Is the CCSD density matrix that of any state? 1,2,4-trioxolane (C₂H₄O₃) with C1–H1 and C2–H4 at 2.2 Å, (8e, 8o)

The model geometry is C2, with these bond lengths in Å: C1–O1, C2–O1 1.41; C1–O3, C2–O2 1.40; O2–O3 1.42; C1–H1, C2–H4 1.09; C1–H2, C2–H3 1.10. Angles: C2–O1–C1 105°, O3–C1–O1 106°, H1–C1–O1 111°, H2–C1–O1 109°. Dihedrals: H1–C1–O1–C2 −130°, H2–C1–O1–C2 107°, C2–O1–C1–O3 about −14°. From there C1–H1 and C2–H4 are set to 2.2 Å, the pieces moving rigidly. H is the Coulomb Hamiltonian of 8 electrons in the 8 natural orbitals of a ¹A CASSCF/6-31G solution, with 16 inner orbitals (9 a, 7 b) kept full. This finite model is defined by its integrals in double precision, and its lower bounds say nothing about the continuum.

Orbitals (C2 labels; main atomic weights):
1 (a): σ(C1–H2, C2–H3); H2/H3 1s 41%, C 2p 35%
2 (b): σ(C1–H2, C2–H3); H2/H3 1s 42%, C 2p 38%
3 (a): σ(C1–H1, C2–H4); H1/H4 1s 47%, C 2p 41%
4 (b): σ(C1–H1, C2–H4); H1/H4 1s 51%, C 2p 37%
5 (a): σ*(C1–H1, C2–H4); H1/H4 1s 53%, C 2p 34%
6 (b): σ*(C1–H1, C2–H4); H1/H4 1s 48%, C 2p 38%
7 (a), 8 (b): σ*(C1–H2, C2–H3); H2/H3 1s 55%, C 2p 27%

The determinant Φ with occupations |22220000⟩ lies at −301.9763 hartree. E is H's lowest singlet eigenvalue, in millihartree (mEh) from there, and −E will be called the correlation energy. Which positivity conditions do the CCSD moments break, and does that take the CCSD energy below E?

Energy bounds are rounded outwards (lower ones down, upper ones up), and the Hartree–Fock, MP2, CCSD and CCSD(T) energies towards E. The bounds' gaps, and the percentages that follow, come from the printed numbers.

⟨H⟩ is linear in the one- and two-electron density matrices (the moments), so its minimum under conditions that every state obeys is a lower bound, here certified in interval arithmetic. The minimizing moments are called the optimum. With annihilators a, occupations n = a†a and their total N, ⟨B†B⟩ ≥ 0 for any linear combination B of monomials aa (D), a†a† (Q) or a†a (G). For aaa (T1) or a†aa (T2), the three-electron terms cancel in ⟨B†B + BB†⟩ ≥ 0. The moments are spin-invariant, and obey the sum rules ⟨X(N − 8)⟩ = ⟨XS_z⟩ = 0 for X = 1 or a†a.

Full CI (900 ¹A functions) gives a state Ψ with the leading weights |22220000⟩ 0.686, |22111100⟩ 0.133, |22202000⟩ 0.038, |22022000⟩ 0.035, |22200200⟩ 0.033, |22020200⟩ 0.027. Ψ proves E ≤ −200.064 and is numerically exact, so a lower bound's gap to that is its own slack. MP2, CCSD (iterated from the CISD amplitudes) and CCSD(T) are floating-point values for the same H, on the restricted Hartree–Fock solution that Φ relaxes to. Its HOMO–LUMO gap is 0.40 hartree. In mEh from Φ, it lies at −0.352, MP2 at −110.133, CCSD at −198.758 and CCSD(T) at −199.660.

The CCSD moments are symmetrized matrix elements between its left (Λ) and right states. They obey the sum rules and give its energy, but since the two states differ, squares need not be positive. Like the optima, they are uncertified. In this selection, n with no arrow counts both spins, and S is an orbital's spin.
rounded mean of | Ψ | CCSD | DQG+T1+T2 | DQG
n₁ | 1.981 | 1.981 | 1.981 | 1.979
n₂ | 1.980 | 1.981 | 1.980 | 1.978
n₃ | 1.682 | 1.685 | 1.682 | 1.683
n₄ | 1.664 | 1.669 | 1.664 | 1.661
n₅ | 0.341 | 0.336 | 0.341 | 0.343
n₆ | 0.313 | 0.310 | 0.313 | 0.314
n₇ | 0.020 | 0.019 | 0.020 | 0.021
n₈ | 0.019 | 0.019 | 0.019 | 0.021
a†₅↑a†₅↓a₄↓a₄↑ | −0.193 | −0.194 | −0.192 | −0.195
a†₅↑a†₅↓a₃↓a₃↑ | −0.188 | −0.185 | −0.189 | −0.196
a†₆↑a†₆↓a₄↓a₄↑ | −0.183 | −0.180 | −0.184 | −0.185
S₅·S₆ | −0.102 | −0.120 | −0.101 | −0.087
S₃·S₄ | −0.102 | −0.120 | −0.101 | −0.091

An eigenvalue is the least value of a condition's mean square over B with coefficients of norm 1. For the CCSD moments:
condition | eigenvalue | its operator B
D | −0.0010 | 0.95 a₆↓a₆↑ + 0.19 a₄↓a₄↑ + 0.18 a₃↓a₃↑ + …
Q | −0.00068 | 0.94 a†₃↑a†₃↓ + 0.20 a†₅↑a†₅↓ + 0.18 a†₆↑a†₆↓ − 0.11 a†₂↑a†₄↓ + 0.11 a†₂↓a†₄↑ + …
G | −0.0013 | 0.64 a†₃↑a₆↑ + 0.64 a†₃↓a₆↓ − 0.16 a†₅↑a₄↑ − 0.16 a†₅↓a₄↓ + 0.15 a†₆↑a₃↑ + …
T1 | −0.00007 | 0.40 a₆↓a₆↑a₃↑ + 0.28 a₈↑a₆↓a₁↑ − 0.28 a₆↓a₆↑a₁↑ + 0.28 a₇↑a₆↓a₂↑ − 0.26 a₆↓a₅↑a₄↑ + …
T2 | −0.012 | 0.34 n₆↑a₄↑ + 0.34 n₆↓a₄↑ + 0.30 n₅↓a₄↑ + 0.29 n₅↑a₄↑ − 0.26 a†₄↓a₅↓a₅↑ + …

CCSD violates D, for example on orbitals 3, 4 [σ(C1–H1, C2–H4)] and 6 [σ*(C1–H1, C2–H4)]. Take B₁ = a₃↓a₃↑, B₂ = a₄↓a₄↑ and B₃ = a₆↓a₆↑.
rounded mean of | Ψ | CCSD
B₁†B₁ = n₃↑n₃↓ | 0.7723 | 0.7617
B₂†B₂ = n₄↑n₄↓ | 0.7636 | 0.7535
B₃†B₃ = n₆↑n₆↓ | 0.0880 | 0.0740
B₁†B₂ = a†₃↑a†₃↓a₄↓a₄↑ | 0.0679 | 0.0805
B₁†B₃ = a†₃↑a†₃↓a₆↓a₆↑ | −0.1718 | −0.1745
B₂†B₃ = a†₄↑a†₄↓a₆↓a₆↑ | −0.1835 | −0.1801
For B = B₁ + B₂ + 5B₃, the last column gives ⟨B†B⟩ = 0.7617 + 0.7535 + 25×0.0740 + 2×0.0805 − 10×0.1745 − 10×0.1801 = −0.0198, against 0.3187 in Ψ.

CCSD violates Q, for example on orbitals 3 [σ(C1–H1, C2–H4)] and 5, 6 [σ*(C1–H1, C2–H4)]. Take B₁ = a†₆↑a†₆↓, B₂ = a†₅↑a†₅↓ and B₃ = a†₃↑a†₃↓.
rounded mean of | Ψ | CCSD
B₁†B₁ = (1−n₆↑)(1−n₆↓) = 1 − n₆↑ − n₆↓ + n₆↑n₆↓ | 0.7746 | 0.7640
B₂†B₂ = (1−n₅↑)(1−n₅↓) = 1 − n₅↑ − n₅↓ + n₅↑n₅↓ | 0.7611 | 0.7510
B₃†B₃ = (1−n₃↑)(1−n₃↓) = 1 − n₃↑ − n₃↓ + n₃↑n₃↓ | 0.0903 | 0.0764
B₁†B₂ = a₆↓a₆↑a†₅↑a†₅↓ = a†₅↑a†₅↓a₆↓a₆↑ | 0.0678 | 0.0803
B₁†B₃ = a₆↓a₆↑a†₃↑a†₃↓ = a†₃↑a†₃↓a₆↓a₆↑ | −0.1718 | −0.1745
B₂†B₃ = a₅↓a₅↑a†₃↑a†₃↓ = a†₃↑a†₃↓a₅↓a₅↑ | −0.1878 | −0.1846
For B = 2B₁ + 2B₂ + 9B₃, the last column gives ⟨B†B⟩ = 4×0.7640 + 4×0.7510 + 81×0.0764 + 8×0.0803 − 36×0.1745 − 36×0.1846 = −0.0368, against 1.0539 in Ψ.

CCSD violates G, for example on orbitals 3, 4 [σ(C1–H1, C2–H4)] and 5, 6 [σ*(C1–H1, C2–H4)]. Take B₁ = a†₆↓a₃↓, B₂ = a†₅↓a₄↓ and B₃ = a†₃↑a₆↑.
rounded mean of | Ψ | CCSD
B₁†B₁ = n₃↓(1−n₆↓) = n₃↓ − n₃↓n₆↓ | 0.7723 | 0.7627
B₂†B₂ = n₄↓(1−n₅↓) = n₄↓ − n₄↓n₅↓ | 0.7612 | 0.7520
B₃†B₃ = (1−n₃↑)n₆↑ = n₆↑ − n₃↑n₆↑ | 0.0880 | 0.0751
B₁†B₂ = a†₃↓a₆↓a†₅↓a₄↓ = −a†₃↓a†₅↓a₆↓a₄↓ | −0.0667 | −0.0802
B₁†B₃ = a†₃↓a₆↓a†₃↑a₆↑ = a†₃↑a†₃↓a₆↓a₆↑ | −0.1718 | −0.1745
B₂†B₃ = a†₄↓a₅↓a†₃↑a₆↑ = −a†₃↑a†₄↓a₆↑a₅↓ | 0.1820 | 0.1821
For B = B₁ − B₂ + 5B₃, the last column gives ⟨B†B⟩ = 0.7627 + 0.7520 + 25×0.0751 + 2×0.0802 − 10×0.1745 − 10×0.1821 = −0.0134, against 0.3289 in Ψ.

The lower bounds L are:
conditions | L | gap over −E | seconds
DQ | −1244.941 | 522% | 0.4
DQG | −203.322 | 1.6% | 0.7
DQG+T1 | −200.779 | 0.36% | 1.3
DQG+T1+T2 | −200.111 | 0.023% | 8.7
Each comes with an identity ⟨H⟩ − L = a sum of squares, which holds for any moments that obey the sum rules. Split by condition, the certificates found give, in mEh:
certificate | moments | D | Q | G | T1 | T2 | rounding | ⟨H⟩ − L
DQ | Ψ | 514.488 | 530.388 | – | – | – | 0.001 | 1044.877
DQ | CCSD | 515.523 | 530.660 | – | – | – | 0.000 | 1046.183
DQG | Ψ | 0.572 | 0.256 | 2.430 | – | – | 0.000 | 3.258
DQG | CCSD | 0.440 | 0.290 | 3.833 | – | – | 0.001 | 4.564
DQG+T1 | Ψ | 0.008 | 0.018 | 0.516 | 0.173 | – | 0.000 | 0.715
DQG+T1 | CCSD | 0.067 | 0.073 | 1.426 | 0.455 | – | 0.000 | 2.021
DQG+T1+T2 | Ψ | 0.000 | 0.001 | 0.012 | 0.003 | 0.029 | 0.002 | 0.047
DQG+T1+T2 | CCSD | 0.044 | 0.046 | 0.134 | 0.094 | 1.034 | 0.001 | 1.353

CCSD is at least 1.306 mEh above E (about 0.65% of −E), although no state has its moments. CCSD(T) is at least 0.404 mEh above E (about 0.20% of −E). MP2 is at least 89.931 mEh above E (about 45% of −E).